The saturation field of the spin-½ Heisenberg triangular tube

Each cell n ∈ ℤ has spins aₙ, bₙ and cₙ of length ½ (ħ = 1), and

H = H₀ − h Sᶻ_total, with H₀ = Σₙ [aₙ·aₙ₊₁ + bₙ·bₙ₊₁ + cₙ·cₙ₊₁ + 0.5 (aₙ·bₙ + bₙ·cₙ + aₙ·cₙ)].

Bracket h_sat, the least h at which the polarized state is a ground state.

Upper bounds are rounded up, after adding a tiny safety margin.

The polarized state has ⟨H₀⟩ = 3 × 1/4 + 3 × 0.5 × 1/4 = 1.125 per cell. A magnon (one spin lowered by a step) of momentum k costs an eigenvalue of h + T, where the Hermitian matrix T has

T_aa = −1.5 + cos k, T_bb = −1.5 + cos k, T_cc = −1.5 + cos k, T_ab = 0.25, T_ac = 0.25, T_bc = 0.25.

With u = cos k, det(h + T) = (h + u − 1)(h + u − 1.75)². This is h(h − 0.75)² at k = 0 and (h − 2)(h − 2.75)² at k = π. Over all k, the largest root in h occurs at k = π. Below it a magnon lowers the energy, so h_sat ≥ h₁ = 2.75, where det(h + T) = (u + 1)²(u + 1.75).

For each spin let ν = ½ − Sᶻ and β = S⁺. Then, summing the quadratic form over sites, H = const + β†(h + T)β + V, with

V = Σₙ [ν(aₙ)ν(aₙ₊₁) + ν(bₙ)ν(bₙ₊₁) + ν(cₙ)ν(cₙ₊₁) + 0.5 [ν(aₙ)ν(bₙ) + ν(bₙ)ν(cₙ) + ν(aₙ)ν(cₙ)]].

Every part is nonnegative at h₁, so h_sat = h₁ exactly.

For comparison, H is the sum of the translates of

K = a₁·a₂ + b₁·b₂ + c₁·c₂ + (1/4) (a₁·b₁ + a₂·b₂ + b₁·c₁ + b₂·c₂ + a₁·c₁ + a₂·c₂) − h[(1/2) (aᶻ₁ + aᶻ₂ + bᶻ₁ + bᶻ₂ + cᶻ₁ + cᶻ₂)],

whose polarized state lies below all its states with 1, 2, 3 and 4 magnons beyond h ≈ 2.75000, 2.517, 2.295 and 1.258 respectively (no larger number needs more than the highest of these), so h_sat ≤ 2.75001.

With coupling g on aₙ·bₙ + bₙ·cₙ + aₙ·cₙ, the cluster a₁…b₃ confirms each h₁ as h_sat to 0.00001:

g | h₁ | reached at
−0.5 | 2 | k = π
0.25 | 2.375 | k = π
0.75 | 3.125 | k = π
1 | 3.5 | k = π
1.5 | 4.25 | k = π
2 | 5 | k = π